Lower bounds from smaller clusters, for α π⁻ μ⁻ μ⁻

Four point charges move in continuous three-dimensional space, with H = Σ pᵢ²/2mᵢ + Σᵢ<ⱼ qᵢqⱼ/rᵢⱼ and ħ = 1. Particles 1 to 4 are α, π⁻, μ⁻, μ⁻, with charges +2, −1, −1, −1 and masses 35.28, 1.321, 1, 1 in muon masses, so that energies are in muonic hartree. Only Coulomb forces act, and nothing decays. E is the bottom of the spectrum, at zero total momentum, with identical particles symmetric in space. Labels such as 12 name groups of particles. Bound E by splitting H.

Bounds are rounded outwards (lower ones down, upper ones up). Gaps, and percentages of them, come from the printed numbers.

If H is split into pieces, E is at least the sum of their ground energies. An attraction −g/r with kinetic energy νk²/2, where the momentum k is conjugate to the separation, has the ground energy −g²/(2ν). An isolated pair has ν = 1/mᵢ + 1/mⱼ:
attracting pairs | g | ν | energy alone
12 | 2 | 1/35.28 + 1/1.321 | −2.547
13, 14 | 2 | 1/35.28 + 1 | −1.945

Drop the repulsions (23, 24, 34) and divide each particle's kinetic energy equally among its attractions. Rounded down, the pairs get ν₁₂ = 0.7664; ν₁₃ = ν₁₄ = 1.009, so E ≥ −½[4/0.7664 + 2 × 4/1.009] ≥ −6.574. Better, particle 1 gives all to 12. Then ν₁₂ = 0.7853; ν₁₃ = ν₁₄ = 1, and E ≥ −½[4/0.7853 + 2 × 4/1] ≥ −6.547.

At zero total momentum p₁ can be eliminated, and any combination Σcₙpₙ with cⱼ − cᵢ = 1 (and c₁ = 0) is conjugate to the separation of i and j. A semidefinite program picks
k₁₂ = p₂ + 0.02p₃ + 0.02p₄, ν₁₂ = 0.784
k₁₃ = 0.012p₂ + p₃ + 0.014p₄, ν₁₃ = 1.027
k₁₄ = 0.012p₂ + 0.014p₃ + p₄, ν₁₄ = 1.027
To three decimals, Σνk² is 0.784p₂² + 1.028p₃² + 1.028p₄² + 0.056p₂·p₃ + 0.056p₂·p₄ + 0.058p₃·p₄, and twice the kinetic energy is 0.785p₂² + 1.028p₃² + 1.028p₄² + 0.057p₂·p₃ + 0.057p₂·p₄ + 0.057p₃·p₄. Unrounded, the latter minus the former is positive semidefinite. So E ≥ −½[4/0.784 + 2 × 4/1.027] ≥ −6.446.

A triple can also keep part of a repulsion. Each takes a positive part of the kinetic form, which fixes its three ν (rounded here, with their shares of the isolated values; the rest of each is spent in triples that lack that pair). Its energy is at least inf (hφ)/φ for its Hamiltonian h and any φ > 0 (Barta). Here log φ is a polynomial of 255 terms in compactified distances, and Bernstein expansions verify the infimum. With optimized shares:
123 (and likewise 124): potential −1/r₁₂ − 1.08/r₁₃ + 1/r₂₃, with ν₁₂ = 0.3925 (50%), ν₁₃ = 0.4961 (48%), ν₂₃ = 0.7631 (43%). Its pair 12 alone would have −1.274, and the triple is above −1.3355.
134: potential −0.92/r₁₃ − 0.92/r₁₄ + 1/r₃₄, with ν₁₃ = 0.5303 (52%), ν₁₄ = 0.5303 (52%), ν₃₄ = 0.9301 (47%). Its pair 13 alone would have −0.7980, and the triple is above −0.8076.
So E ≥ −2 × 1.3355 − 0.8076 ≥ −3.479.

From above, 200 correlated Gaussians give E ≤ −3.357, in ball arithmetic. Relative to that energy:
pieces | E ≥ | gap | seconds
pairs, equal shares | −6.574 | 96% | –
pairs, tuned shares | −6.547 | 95% | –
pairs, mixed momenta | −6.446 | 92% | 0.04
triples | −3.479 | 3.6% | 45
Thus −3.479 ≤ E ≤ −3.357, from the row for triples. Triples close 96% of the gap that pairs leave.

The rest is uncertified. The triples' own trial energies add up to −3.454, so up to about 20% of their gap comes from bounding them, and the rest from the splitting. With the repulsions dropped, the best triples would give about −6.44. In the Gaussian state the repulsion is 1.54 (23, 24) and 0.513 (34), or 66% of the pairs' gap of 3.089. Each triple's mean in that state exceeds its bound. The last column is the loss, relative to |E|, of the best splitting without that triple and its copies.
triple | mean | excess, over all copies | loss without it
123 (×2) | −1.2948 | 0.0814 | 57%
134 | −0.7681 | 0.0395 | 20%

The relaxations' optimal ⟨1/r⟩, beside the Gaussian state's:
pairs | coupling | pairs' optimum | triples' optimum | Gaussians
12 | −2 | 2.55 | 2.1 | 2.22
13, 14 | −2 | 1.95 | 1.1 | 1.08
23, 24 | +1 | dropped | 0.69 | 0.771
34 | +1 | dropped | 0.45 | 0.513